Raising a lower bound one Pauli string at a time: H₁₀²⁺ on a triangular lattice with spacing 1.20 Å

H₁₀²⁺, on the sites (0,3), (1,3), (1,4), (2,2), (2,3), (3,2), (3,3), (4,1), (4,2), (5,0) of a triangular lattice (axes at 60°) with spacing 1.20 Å. We keep all 8 electrons, in 10 localized RHF/cc-pVDZ orbitals. Filled in the mean field: 1 = s(H5) + s(H6) + s(H7) + s(H9), 2 = σ(H1–H2–H3), 3 = σ(H9–H8–H10), 4 = σ(H4–H6). Empty: 5 = σ*(H1–H2), 6 = σ*(H8–H10), 7 = σ*(H2–H3), 8 = σ*(H7–H9–H8), 9 = σ*(H5–H7), 10 = σ*(H4–H6–H7).

We keep only the states in which each of the orbital pairs (1, 9), (2, 7), (3, 6) and (4, 10) holds one up and one down electron. Orbitals 5 and 8 stay empty. Each electron is then a qubit, which is 0 in the first orbital of its pair and 1 in the second. Qubits 1, 2, 3 and 4 are the pairs' up electrons, and 5, 6, 7 and 8 their down electrons. Leaving out states can only raise the energy, so a lower bound for these qubits is not one for the whole active space. In Pauli strings, with rounded coefficients in millihartree and without its constant or any very small terms, H is defined as the average of this sum and its image under the exchange of qubits 1 ↔ 5, 2 ↔ 6, 3 ↔ 7 and 4 ↔ 8:
30 X1 − 671 Z1 − 84 X2 − 574 Z2 − 110 X3 − 502 Z3 + 19 X4 − 558 Z4 − 3 X1X2 + 5 Y1Y2 − 4 Z1X2 − 22 X1X3 − 8 X1Z3 + 5 Y1Y3 + 14 Z1X3 + 12 Z1Z3 + 21 X1X4 + 26 X1Z4 + 8 Y1Y4 − 32 Z1X4 − 26 Z1Z4 + 83 X1X5 − 119 X1Z5 + 56 Z1Z5 + 18 X1X6 + 15 X1Z6 − 24 Z1X6 − 13 Z1Z6 − 4 X1X7 − 5 X1Z7 + 6 Z1X7 + 9 Z1Z7 + 66 X1X8 + 61 X1Z8 − 69 Z1X8 − 55 Z1Z8 + 2 X2Z3 − 2 Z2Z3 + 48 X2X4 + 21 X2Z4 − 6 Y2Y4 + 9 Z2X4 + 12 Z2Z4 + 118 X2X6 + 76 X2Z6 + 25 Z2Z6 + 4 X2X7 − 2 Z2X7 − 2 Z2Z7 + 22 X2X8 + 13 X2Z8 + 2 Z2X8 + 2 Z2Z8 − 29 X3X4 − 12 X3Z4 + 3 Y3Y4 − 11 Z3X4 − 7 Z3Z4 + 117 X3X7 + 129 X3Z7 + 45 Z3Z7 − 26 X3X8 − 23 X3Z8 − 20 Z3X8 − 15 Z3Z8 + 94 X4X8 + 100 X4Z8 + 41 Z4Z8

E₀ is the lowest eigenvalue of this H. Its energy is linear in the moments, the expectation values of Pauli strings. As H is real, we can take the state to be real, so that strings with an odd number of Y's have moment zero. We also average the state over the exchange, so that a string and its image have the same moment. Minimizing ⟨H⟩ over all values of the moments that meet a chosen set of necessary conditions is a semidefinite program, and gives a lower bound (the moment or sum-of-squares hierarchy, or bootstrap).

The conditions that we impose are:
- Box bounds: every moment is within ±1.
- The square O†O has ⟨O†O⟩ ≥ 0 for every real combination O of the operators in a chosen basis, so that their moment matrix ⟨A†B⟩ is positive semidefinite. The basis can hold 1 and any string on one or two qubits, times i if it has an odd number of Y's. Products follow from X² = Y² = Z² = 1, XY = iZ, YZ = iX and ZX = iY. A moment enters the program when it first appears in H or in a condition, so a larger basis can bring new unknowns. So we test a candidate on the known part of its matrix, leaving out the operators whose products with it are new moments.

This H is small enough to diagonalize, so we do that first. To make a trial state, we take the main kets of the exact lowest state, and optimize and round their amplitudes. This trial state, which we don't normalize, gives an upper bound. Its kets give the qubits in order, with Z = 1 on 0 and Z = −1 on 1.
ψ = 200|00000000⟩ − 24|00100010⟩ − 20|01000100⟩ − 15|00010001⟩ − 11|10001000⟩ − 6|00100000⟩ − 6|00011000⟩ − 6|00000010⟩ − 6|10000001⟩ − 4|01010000⟩ − 4|00000101⟩ + 3|10000000⟩ − 3|00010000⟩ + 3|00001000⟩ − 3|00000001⟩ − 2|01000000⟩ + 2|10100000⟩ + 2|00110000⟩ − 2|00000100⟩ + 2|00010010⟩ + 2|00001010⟩ + 2|01100110⟩ + 2|00100001⟩ + 2|01010101⟩ + 2|00000011⟩ + 2|00110011⟩ + |11000000⟩ − |01001000⟩ − |10000100⟩ + |11001100⟩ + |10101010⟩ + |10011001⟩
Its energy is U ≈ −2264.733, and its correlation energy, counted from its first ket, is 42. By the gap we mean U minus the lower bound, and by a gain or loss a rise or fall of the lower bound. We also use E₀ to judge our progress and decide when to stop.

We start with these operators in the basis:
Basis: 1, X1, iY1, Z1, X2, iY2, Z2, X3, iY3, Z3, X4, iY4, Z4, X5, iY5, Z5, X6, iY6, Z6, X7, iY7, Z7, X8, iY8, Z8
The bound is then −2280.01.

At each step we look for single operators or small groups that would rule out the current minimizer, and shortlist them, mainly by cheap estimates that use ψ. We try each candidate by solving again, and keep the one that raises the bound most per operator. Those that we show or work through are picked afterwards: the winner, and a sample that favours large gains and violations. Choices are made before rounding, and ties or very near ties are broken arbitrarily. Gains, losses and computed bounds follow from the rounded gaps, so a very small gain or loss shows as zero. Moments, matrix entries, weights and other diagnostics are each rounded from unrounded values, so they can disagree in the last digits, or show as zero when small. Numbers are computed in floating point unless they are called proved. Proved bounds are rounded outwards, and the windows between them come from the printed numbers, as do percentages. By the minimizer we mean the optimal moments, taken near their analytic centre if they aren't unique.

The dual solution is a certificate: it writes ⟨H⟩ as the bound plus nonnegative terms, such as weighted squares. A term's slack is its value in ψ, so the slacks add up to the gap and show where the bound, or ψ, falls short. In a tight certificate, an operator's square can therefore have a large weight only if the operator nearly annihilates ψ. A certificate's split into squares isn't unique, so squares that we quote in different places can come from different splits. In tables, O combines the new operators, and perhaps some already in the basis, so that its square has a negative average at the minimizer.

Step 1. The gap is 15.28. We try 30 candidates, and show 9.
Terms with most slack, taking at most one from each block: the square of X3 + X7 + 0.71 iY3 − 0.94 + … with weight 52 has 5.6.
The off-diagonal moments that lower the minimizer's energy most, relative to ψ, are ⟨X3X7⟩ = −0.33 (−0.23 in ψ; coefficient 117 in ⟨H⟩, counting every term with this moment), ⟨X2X6⟩ = −0.24 (−0.20 in ψ; coefficient 118 in ⟨H⟩) and ⟨X1X5⟩ = −0.17 (−0.11 in ψ; coefficient 83 in ⟨H⟩).
add | O | ⟨O†O⟩ | in ψ | gain
X2X6 | Z2 + Z6 − 0.5 X2X6 − 2 | −0.23 | 0.018 | 2.43
iY3Z4, iY3Z7, iY3Z8 | X3 − iY3Z7 + 0.9 iY3Z4 + 0.9 iY3Z8 + 0.6 X7 | −0.41 | 0.14 | 6.42
iX3Y7 | Z3 + Z7 + 0.6 iX3Y7 − 1.7 | −0.40 | 0.084 | 6.49
X3Z7 | X3 + 0.6 iY3 − 0.6 X3Z7 − 0.4 iY7 | −0.14 | 0.044 | 6.37
iY3X7 | Z3 + Z7 + 0.6 iY3X7 − 1.7 | −0.40 | 0.084 | 6.49
iY3Z7 | iY3 + 0.6 X3 − 0.6 iY3Z7 + 0.4 X7 | −0.14 | 0.044 | 6.27
Z3X7 | X7 + 0.6 iY7 − 0.6 Z3X7 − 0.4 iY3 | −0.14 | 0.044 | 6.37
iZ3Y7, iZ4Y7, iY7Z8 | X7 − iZ3Y7 + 0.9 iZ4Y7 + 0.9 iY7Z8 + 0.6 X3 | −0.41 | 0.14 | 6.42
iY4Z8 | iY4 + 0.5 X4 − 0.5 iY4Z8 + 0.2 X8 | −0.040 | 0.0062 | 2.68
We keep iX3Y7.

Step 2. The gap is 8.79. We try 29 candidates, and show 9.
Terms with most slack: the square of X8 + X4 + 0.87 X5 + 0.87 X1 + … with weight 30 has 3.1.
The minimizer has ⟨Z4Z8⟩ = 0.90 (0.99 in ψ), ⟨Z4⟩ = 0.975, ⟨X4X8⟩ = −0.20 and ⟨Y4Y8⟩ = 0.20. For O = Z4 + Z8 + 0.4 iX4Y8 − 1.9,
⟨O†O⟩ = 5.77 + 2⟨Z4Z8⟩ − 0.8⟨Y4Y8⟩ − 7.6⟨Z4⟩ + 0.8⟨X4X8⟩ = 5.770 + 1.800 − 0.160 − 7.410 − 0.160 = −0.160, against 0.029 in ψ.
Adding iX4Y8 would bring in 7 new moments. It gains 2.55.
Gains from other candidates: iZ1Y2, iY2Z4 and iY2Z6 → 2.50; iX2Y6 → 2.43; iY2X6 → 2.43; Y2Y6 → 2.39; X4Z8 → 2.45; Z4X8 → 2.45; Z4X8 and iZ4Y8 → 2.63; Z4Z8 → 1.37.
We keep iX4Y8.

Step 3. The gap is 6.24. We try 30 candidates, and show 9.
Terms with most slack: the square of X6 + 0.97 X2 + 0.77 X5 + 0.77 X1 + … with weight 30 has 2.3.
Off the diagonal, the energy is lowered most by ⟨X2X6⟩ = −0.24 (−0.20 in ψ; coefficient 118 in ⟨H⟩), ⟨X1X5⟩ = −0.17 (−0.11 in ψ; coefficient 83 in ⟨H⟩) and ⟨X1X8⟩ = −0.069 (−0.058 in ψ; coefficient 66 in ⟨H⟩).
The minimizer has ⟨Z1Z5⟩ = 0.929 (1.00 in ψ), ⟨Y1Y5⟩ = 0.17 (0.11 in ψ; coefficient 0 in ⟨H⟩) and ⟨Z1⟩ = 0.982. For O = Z1 + Z5 + 0.3 Y1Y5 − 2,
⟨O†O⟩ = 6.09 + 2⟨Z1Z5⟩ − 8⟨Z1⟩ − 1.2⟨Y1Y5⟩ = 6.090 + 1.858 − 7.856 − 0.204 = −0.112, against 0.017 in ψ.
Adding Y1Y5 would bring in 6 new moments. It gains 2.07.
Other candidates:
add | O | ⟨O†O⟩ | in ψ | gain
Z1Z2 | Z1 + Z2 − Z1Z2 − 1 | −0.18 | 0.001 | 0.26
iY1Z5 | iY1 + 0.5 X1 − 0.5 iY1Z5 + 0.2 X5 | −0.027 | 0.011 | 2.22
X2X6 | Z2 + Z6 − 0.5 X2X6 − 2 | −0.23 | 0.018 | 2.51
iX2Y6 | Z2 + Z6 + 0.5 iX2Y6 − 1.9 | −0.23 | 0.020 | 2.54
X2Z6 | X2 + 0.5 iY2 − 0.5 X2Z6 − 0.2 iY6 | −0.055 | 0.0017 | 2.53
iY2X6 | Z2 + Z6 + 0.5 iY2X6 − 1.9 | −0.23 | 0.020 | 2.54
iY2Z6 | iY2 + 0.5 X2 − 0.5 iY2Z6 + 0.2 X6 | −0.055 | 0.0017 | 2.52
iZ2Y6 | iY6 + 0.5 X6 − 0.5 iZ2Y6 + 0.2 X2 | −0.055 | 0.0017 | 2.52
We keep iX2Y6.

Step 4. The gap is 3.70. We try 29 candidates, and show 6.
The minimizer has ⟨Z1Z5⟩ = 0.931 (1.00 in ψ), ⟨X1X5⟩ = −0.17 (−0.11 in ψ; coefficient 83 in ⟨H⟩), ⟨Y1Y5⟩ = 0.16 (0.11 in ψ; coefficient 0 in ⟨H⟩) and ⟨Z1⟩ = 0.983. For O = X5 + 0.5 iY5 − 0.5 Z1X5 − 0.2 iY1,
⟨O†O⟩ = 1.54 − 2⟨Z1⟩ + 0.5⟨Z1Z5⟩ − 0.2⟨Y1Y5⟩ + 0.2⟨X1X5⟩ = 1.540 − 1.966 + 0.466 − 0.032 − 0.034 = −0.026, against 0.011 in ψ.
Adding Z1X5 would bring in 12 new moments. It gains 2.20.
Gains from other candidates: iY1Z4 → 0.28; iX1Y5 → 2.18; iY1X5 → 2.18; Z1Z5 → 1.25; Z5X8 and iZ5Y8 → 0.30.
We keep Z1X5.

Step 5. The gap is 1.496. We try 29 candidates, and show 8.
Off the diagonal, the energy is lowered most by ⟨X1X5⟩ = −0.121 (−0.108 in ψ; coefficient 83 in ⟨H⟩), ⟨X2X6⟩ = −0.202 (−0.197 in ψ; coefficient 118 in ⟨H⟩) and ⟨X2X4⟩ = −0.051 (−0.038 in ψ; coefficient 48 in ⟨H⟩).
The minimizer has ⟨Z1Z7⟩ = 0.9526 (0.961 in ψ), ⟨Z1⟩ = 0.9892 and ⟨Z3⟩ = 0.9680. For O = Z3 + Z5 − Z3Z5 − 1,
⟨O†O⟩ = 4 + 4⟨Z1Z7⟩ − 4⟨Z1⟩ − 4⟨Z3⟩ = 4.0000 + 3.8104 − 3.9568 − 3.8720 = −0.0184, against 0.0004 in ψ.
Adding Z3Z5 would bring in 12 new moments. It gains 0.022.
Other candidates:
add | O | ⟨O†O⟩ | in ψ | gain
Z1Z7 | Z1 + Z7 − Z1Z7 − 1 | −0.019 | 0.0004 | 0.021
iX2Y4 | Z2 − 0.41 Z5 + 0.35 Z1 + 0.2 iX2Y6 + 0.05 iX2Y4 − 0.91 | −0.0012 | 0.0025 | 0.175
iY2X4 | Z2 − 0.41 Z5 + 0.35 Z1 + 0.2 iX2Y6 + 0.05 iY2X4 − 0.91 | −0.0012 | 0.0024 | 0.182
Z2Z6 | Z2 + Z6 − Z2Z6 + 0.4 iX2Y6 − 1 | −0.010 | 0.0027 | 0.042
X4Z5 | iY4 + 0.6 X4 + 0.4 X4Z5 − 0.15 iY8 − 0.05 iY2 + 0.04 X5 | −0.00074 | 0.0040 | 0.090
iX6Y8 | Z6 − 0.41 Z1 + 0.34 Z5 + 0.2 iX2Y6 + 0.05 iX6Y8 − 0.9 | −0.0013 | 0.0024 | 0.157
iY6X8 | Z6 − 0.42 Z1 + 0.36 Z5 + 0.2 iX2Y6 + 0.05 iY6X8 − 0.92 | −0.0010 | 0.0027 | 0.156
We keep iY2X4.

Step 6. The gap is 1.314. We try 30 candidates, and show 5.
Terms with most slack: the square of X5 + 0.88 iY5 + 0.61 X4 + 0.53 iY4 + … with weight 200 has 0.53.
add | O | ⟨O†O⟩ | in ψ | gain
iY1X5 | (no short one found with round coefficients and a sizeable violation) | – | – | 0.115
X1Z7, iY1Z7 | X1 + iY1 − X1Z7 − iY1Z7 | −0.019 | 0.0004 | 0.019
Z1Z7 | Z1 + Z7 − Z1Z7 − 1 | −0.019 | 0.0004 | 0.012
X3Z5, iY3Z5 | X3 + iY3 − X3Z5 − iY3Z5 | −0.019 | 0.0004 | 0.015
Z3Z5 | Z3 + Z5 − Z3Z5 − 1 | −0.019 | 0.0004 | 0.013
We keep iY1X5.

Step 7. The gap is 1.199. We try 29 candidates, and show 7.
add | O | ⟨O†O⟩ | in ψ | gain
X1X5 | X1X5 + iY1X5 + 0.2 iY2X4 + 0.2 iX4Y8 | −0.048 | 0.10 | 0.053
Y1Y5 | iY1X5 − Y1Y5 + 0.2 iY2X4 + 0.2 iX4Y8 | −0.048 | 0.10 | 0.091
Z3X5, iZ3Y5 | X5 + iY5 − Z3X5 − iZ3Y5 | −0.019 | 0.0004 | 0.024
Z3Z7 | Z3 − 0.85 Z3Z7 + 0.76 Z7 + 0.4 iX3Y7 − 0.04 iY1X5 − 0.85 | −0.0030 | 0.0026 | 0.023
Y4Y8 | iX4Y8 − Y4Y8 + 0.2 iY1X5 + 0.1 Z4 | −0.025 | 0.048 | 0.051
Z4X8, iZ4Y8 | X8 + iY8 − Z4X8 − iZ4Y8 + 0.3 X4 | −0.010 | 0.0012 | 0.041
Z4Z8 | Z4 + Z8 − Z4Z8 + 0.3 iX4Y8 − 1 | −0.010 | 0.0012 | 0.048
We keep Y1Y5.

Step 8. The gap is 1.108. We try 29 candidates, and show 7.
Off the diagonal, the energy is lowered most by ⟨X1X5⟩ = −0.117 (−0.108 in ψ; coefficient 83 in ⟨H⟩), ⟨X2X6⟩ = −0.202 (−0.197 in ψ; coefficient 118 in ⟨H⟩) and ⟨X3Z7⟩ = −0.069 (−0.065 in ψ; coefficient 129 in ⟨H⟩).
add | O | ⟨O†O⟩ | in ψ | gain
Z1Z4 | Z1 + Z4 − Z1Z4 − 1 | −0.010 | 0.0004 | 0.034
Z1Z7 | Z1 + Z7 − Z1Z7 − 1 | −0.015 | 0.0004 | 0.015
Z3Z7 | Z3 − 0.86 Z3Z7 + 0.77 Z7 + 0.4 iX3Y7 − 0.86 | −0.0028 | 0.0011 | 0.018
iX4Y5 | (no short one found with round coefficients and a sizeable violation) | – | – | 0.083
iY4X5 | Z4 + 0.51 Z8 + 0.22 iX4Y8 + 0.06 iY4X5 + 0.04 iY2X4 − 1.49 | −0.00061 | 0.0036 | 0.057
Z4Z8 | Z4 + Z8 − Z4Z8 + 0.3 iX4Y8 − 1 | −0.019 | 0.0012 | 0.071
Z5Z8 | Z5 + Z8 − Z5Z8 − 1 | −0.010 | 0.0004 | 0.034
We keep iX4Y5.

With 8 operators added, the bound is −2265.758 and the gap is 1.025. We stop here, because little is left to gain in this way.

To see which of the first 7 choices still matter, we take each out of the final basis in turn:
operators | gain when added | loss if removed now
iX3Y7 | 6.49 | 6.15
iX4Y8 | 2.55 | 2.34
iX2Y6 | 2.54 | 2.41
Z1X5 | 2.20 | 0.081
iY2X4 | 0.182 | 0.173
iY1X5 | 0.115 | 0.133
Y1Y5 | 0.091 | 0.087

The sum-of-squares certificate for the conditions that we chose, rounded to rational numbers and verified in exact arithmetic, proves E₀ ≥ −2265.759. These are some of its main squares:
weight | operator | slack
301 | X5 + 0.9 iY5 − 0.17 Z1 + 0.14 X4 + … | 0.28
202 | X2 + 0.97 iY2 + 0.31 Z2 − 0.42 + … | 0.15
171 | X4 + 0.99 iY4 + 0.55 Z4 − 0.45 + … | 0.25
160 | X3 + 0.97 iY3 + 0.38 Z3 − 0.64 + … | 0.19
39 | iY8 + 0.96 X8 − 0.44 iY1 − 0.37 X1 + … | 0.06
34 | iY6 + 0.99 X6 + 0.28 X1 + 0.26 iY1 + … | 0.03
To see why X5 and iY5 go together, note that X5|00000000⟩ = −iY5|00000000⟩. So this ket of ψ is annihilated by X5 + iY5. Its square averages to 0.017 in ψ, against 1.0 for X5 alone.
Note that X2|00000000⟩ = −iY2|00000000⟩. So this ket of ψ is annihilated by X2 + iY2. Its square averages to 0.041 in ψ, against 1.0 for X2 alone.
Note that X4|00000000⟩ = −iY4|00000000⟩. So this ket of ψ is annihilated by X4 + iY4. Its square averages to 0.029 in ψ, against 1.0 for X4 alone.

With the trial state, we have proved −2265.759 ≤ E₀ ≤ −2264.733, a window of 1.026, or 2.4% of ψ's correlation energy. Our earlier diagonalization gave E₀ ≈ −2265.493, so the lower bound is off by 0.266 and the upper by 0.760.